Lower bounds from smaller clusters, for charges (+4, −3, −3, +3) of masses (∞, 5, 5, 1) in a plane

Four point charges move in a continuous plane, with H = Σ pᵢ²/2mᵢ + Σᵢ<ⱼ qᵢqⱼ/rᵢⱼ and ħ = 1. Particles 1 to 4 have charges +4, −3, −3, +3 and masses ∞, 5, 5, 1. E is the bottom of the spectrum, with identical particles symmetric in space. Labels such as 12 name groups of particles. Bound E by splitting H.

Bounds are rounded outwards (lower ones down, upper ones up). Gaps, and percentages of them, come from the printed numbers.

If H is split into pieces, E is at least the sum of their ground energies. An attraction −g/r with kinetic energy νk²/2, where the momentum k is conjugate to the separation, has the ground energy −2g²/ν. An isolated pair has ν = 1/mᵢ + 1/mⱼ:
attracting pairs | g | ν | energy alone
12, 13 | 12 | 0.2 | −1440
24, 34 | 9 | 1.2 | −135

Drop the repulsions (14, 23) and divide each particle's kinetic energy equally among its attractions. Rounded down, the pairs get ν₁₂ = ν₁₃ = 0.1; ν₂₄ = ν₃₄ = 0.6, so E ≥ −2[2 × 144/0.1 + 2 × 81/0.6] = −6300.0. Better, particle 2 gives all to 12; 3 gives all to 13; 4 gives 0.5 to 24 and 0.5 to 34. Then ν₁₂ = ν₁₃ = 0.2; ν₂₄ = ν₃₄ = 0.5, and E ≥ −2[2 × 144/0.2 + 2 × 81/0.5] = −3528.0.

Any combination Σcₙpₙ with cⱼ − cᵢ = 1 (and c₁ = 0) is conjugate to the separation of i and j. A semidefinite program picks
k₁₂ = p₂ + 0.14p₄, ν₁₂ = 0.1972
k₁₃ = p₃ + 0.14p₄, ν₁₃ = 0.1972
k₂₄ = −0.06p₂ + 0.01p₃ + 0.94p₄, ν₂₄ = 0.56
k₃₄ = 0.01p₂ − 0.06p₃ + 0.94p₄, ν₃₄ = 0.56
To three decimals, Σνk² is 0.199p₂² + 0.199p₃² + 0.997p₄² − 0.001p₂·p₃ + 0.003p₂·p₄ + 0.003p₃·p₄, and twice the kinetic energy is 0.2p₂² + 0.2p₃² + p₄². Unrounded, the latter minus the former is positive semidefinite. So E ≥ −2[2 × 144/0.1972 + 2 × 81/0.56] ≥ −3499.5.

A triple can also keep part of a repulsion. Each takes a positive part of the kinetic form, which fixes its three ν (rounded here, with their shares of the isolated values; the rest of each is spent in triples that lack that pair). Its energy is at least inf (hφ)/φ for its Hamiltonian h and any φ > 0 (Barta). Here log φ is a polynomial of 255 terms in compactified distances, and Bernstein expansions verify the infimum. With optimized shares:
123: potential −9.96/r₁₂ − 9.96/r₁₃ + 9/r₂₃, with ν₁₂ = 0.1595 (80%), ν₁₃ = 0.1595 (80%), ν₂₃ = 0.3087 (77%). Its pair 12 alone would have −1244, and the triple is above −1473.68.
124 (and likewise 134): potential −2.04/r₁₂ − 9/r₂₄ + 6/r₁₄, with ν₁₂ = 0.04027 (20%), ν₂₄ = 0.65060 (54%), ν₁₄ = 0.47994 (48%). Its pair 24 alone would have −249.0, and the triple is above −253.69.
No attraction goes to 234. So E ≥ −1473.68 − 2 × 253.69 ≥ −1981.1.

From above, 200 correlated Gaussians give E ≤ −1922.6, in ball arithmetic. Relative to that energy:
pieces | E ≥ | gap | seconds
pairs, equal shares | −6300.0 | 228% | –
pairs, tuned shares | −3528.0 | 84% | –
pairs, mixed momenta | −3499.5 | 82% | 0.02
triples | −1981.1 | 3.0% | 52
Thus −1981.1 ≤ E ≤ −1922.6, from the row for triples. Triples close 96% of the gap that pairs leave.

The rest is uncertified. The triples' own trial energies add up to −1958.9, so up to about 38% of their gap comes from bounding them, and the rest from the splitting. With the repulsions dropped, the best triples would give about −3440. In the Gaussian state the repulsion is 256 (14) and 794 (23), or 67% of the pairs' gap of 1576.9. Each triple's mean in that state exceeds its bound. The last column is the loss, relative to |E|, of the best splitting without that triple and its copies.
triple | mean | excess, over all copies | loss without it
123 | −1457.33 | 16.35 | 49%
124 (×2) | −232.67 | 42.04 | 22%

The relaxations' optimal ⟨1/r⟩, beside the Gaussian state's:
pairs | coupling | pairs' optimum | triples' optimum | Gaussians
12, 13 | −12 | 243 | 180 | 187
14 | +12 | dropped | 22 | 21.3
23 | +9 | dropped | 81 | 88.2
24, 34 | −9 | 64.3 | 28 | 22.2